Temple and Lehmann bounds for a sum of two powers in two dimensions, |m| = 1

In the continuum in two dimensions, H = −∇² + V(r) (ħ = 1, mass ½), with V(r) = r³ + √r. Bound the lowest level E with |m| = 1, using N-term polynomials in r times r^(3/2) e^(−2r) or in r² times r^(3/2) e^(−0.7r²) as reduced radial functions. Errors are relative to the kinetic energy.

Bounds are rounded outwards (lower ones down, upper ones up), and Temple's parameter ρ is rounded down. Errors and the gap come from the printed numbers.

Temple's bound, E ≥ ⟨H⟩ − σ²/(ρ − ⟨H⟩) with σ² = ⟨H²⟩ − ⟨H⟩², follows from (H − E)(H − ρ) ≥ 0. It needs a ρ above ⟨H⟩ and no higher than the rest of this sector's spectrum. Interval arithmetic shows V ≥ −1.112 + 2.5281r². That harmonic potential, a constant plus b²r² with b = 1.59, adds b(4n + 4) to that constant for n nodes. It therefore has its second level at −1.112 + 1.59·8 ≈ 11.608, so take ρ = 11.6. For reference, node counting gives 5.82418183 < E < 5.82418184, with a kinetic energy near 2.98. The tables give the N-term Ritz upper bound, that state's variance and Temple bound, and Lehmann's lower bound. Brackets give errors from the middle of the node count's interval.

For u = r^(3/2) e^(−2r), Hu/u = 6/r − 4 + √r + r³. ⟨1/r⟩ = 4/3 ≈ 1.333333, ⟨√r⟩ = 35√π/64 ≈ 0.9693107 and ⟨r³⟩ = 15/8 = 1.875, so ⟨H⟩ ≈ 6.84431. The square is 36/r² − 48/r + 12/√r + 16 − 8√r + r + 12r² − 8r³ + 2r^(7/2) + r⁶, so ⟨H²⟩ ≈ 96.000 − 64.000 + 13.293 + 16.000 − 7.754 + 1.000 + 15.000 − 15.000 + 4.873 + 14.766 ≈ 74.178 and σ² ≈ 27.333. Temple subtracts 27.333/4.7557 ≈ 5.747.
With u normalized and ru added, the matrices of 1, H and H² are S ≈ [[1, 1], [1, 1.25]], H ≈ [[6.84431, 6.37172], [6.37172, 10.0619]] and G ≈ [[74.1776, 50.7629], [50.7629, 136.678]]. From the unrounded entries, Ritz's equation is λ² − 23.4954λ + 113.072 ≈ 0. Lehmann's bound, the best Temple bound in the span, is the root below ρ of det(G − ρH − λ(H − ρS)), here λ² − 50.3854λ + 102.751 ≈ 0.
N | Ritz | its σ² | its Temple bound | Lehmann
1 | 6.85 (34%) | 27.33 | 1.09 (159%) | 1.09 (159%)
2 | 6.76 (31%) | 22.98 | 2.01 (128%) | 2.12 (124%)
3 | 6.005 (6.1%) | 8.21 | 4.53 (43%) | 5.22 (20%)
4 | 5.93 (3.6%) | 5.96 | 4.87 (32%) | 5.49 (11%)
6 | 5.844 (0.67%) | 2.39 | 5.42 (14%) | 5.71 (3.8%)
8 | 5.8330 (0.30%) | 1.25 | 5.61 (7.2%) | 5.774 (1.7%)
At N = 8 (80 ms), the Ritz state's innermost 1% of probability carries 34% of σ², and its outermost 1% carries 57%.

For u = r^(3/2) e^(−0.7r²), Hu/u = 5.6 + √r − 1.96r² + r³. ⟨√r⟩ ≈ 1.04159548, ⟨r²⟩ = 10/7 ≈ 1.42857143 and ⟨r³⟩ = 75√35 √π/392 ≈ 2.00624587, so ⟨H⟩ ≈ 5.8478413. The square is 31.36 + 11.2√r + r − 21.952r² − 3.92r^(5/2) + 11.2r³ + 2r^(7/2) + 3.8416r⁴ − 3.92r⁵ + r⁶, so ⟨H²⟩ ≈ 31.36000 + 11.66587 + 1.12350 − 31.36000 − 6.56205 + 22.46995 + 4.90932 + 11.76000 − 19.66121 + 8.74636 ≈ 34.45174 and σ² ≈ 0.25449. Temple subtracts 0.25449/5.7522 ≈ 0.04424.
Adding r²u gives S ≈ [[1, 1.42857], [1.42857, 3.06122]], H ≈ [[5.84784, 8.68961], [8.68961, 25.722]] and G ≈ [[34.4517, 55.9658], [55.9658, 254.126]]. From the unrounded entries, Ritz's equation is λ² − 18.42014λ + 73.41048 ≈ 0. Lehmann's is λ² − 21.55665λ + 91.56643 ≈ 0.
N | Ritz | its σ² | its Temple bound | Lehmann
1 | 5.848 (0.80%) | 0.254 | 5.803 (0.71%) | 5.803 (0.71%)
2 | 5.8315 (0.25%) | 0.0959 | 5.8148 (0.31%) | 5.8178 (0.21%)
3 | 5.82509 (0.030%) | 0.0204 | 5.8215 (0.090%) | 5.8218 (0.080%)
4 | 5.8241957 (0.00047%) | 0.0005704 | 5.824096 (0.0029%) | 5.824102 (0.0027%)
6 | 5.8241855 (0.00012%) | 0.000175 | 5.824155 (0.00090%) | 5.824156 (0.00087%)
8 | 5.8241829 (0.000036%) | 0.0000681 | 5.824171 (0.00036%) | 5.824171 (0.00036%)
At N = 8 (0.1 s), the Ritz state's innermost 1% of probability carries 59% of σ², and its outermost 1% carries 12%. The node count's ρ = 12.27 would take Lehmann's bound to 5.8241725 (0.00031%).

With ρ = 11.6, the tables give at best 5.824171 ≤ E ≤ 5.8241829, a gap of 0.00040%.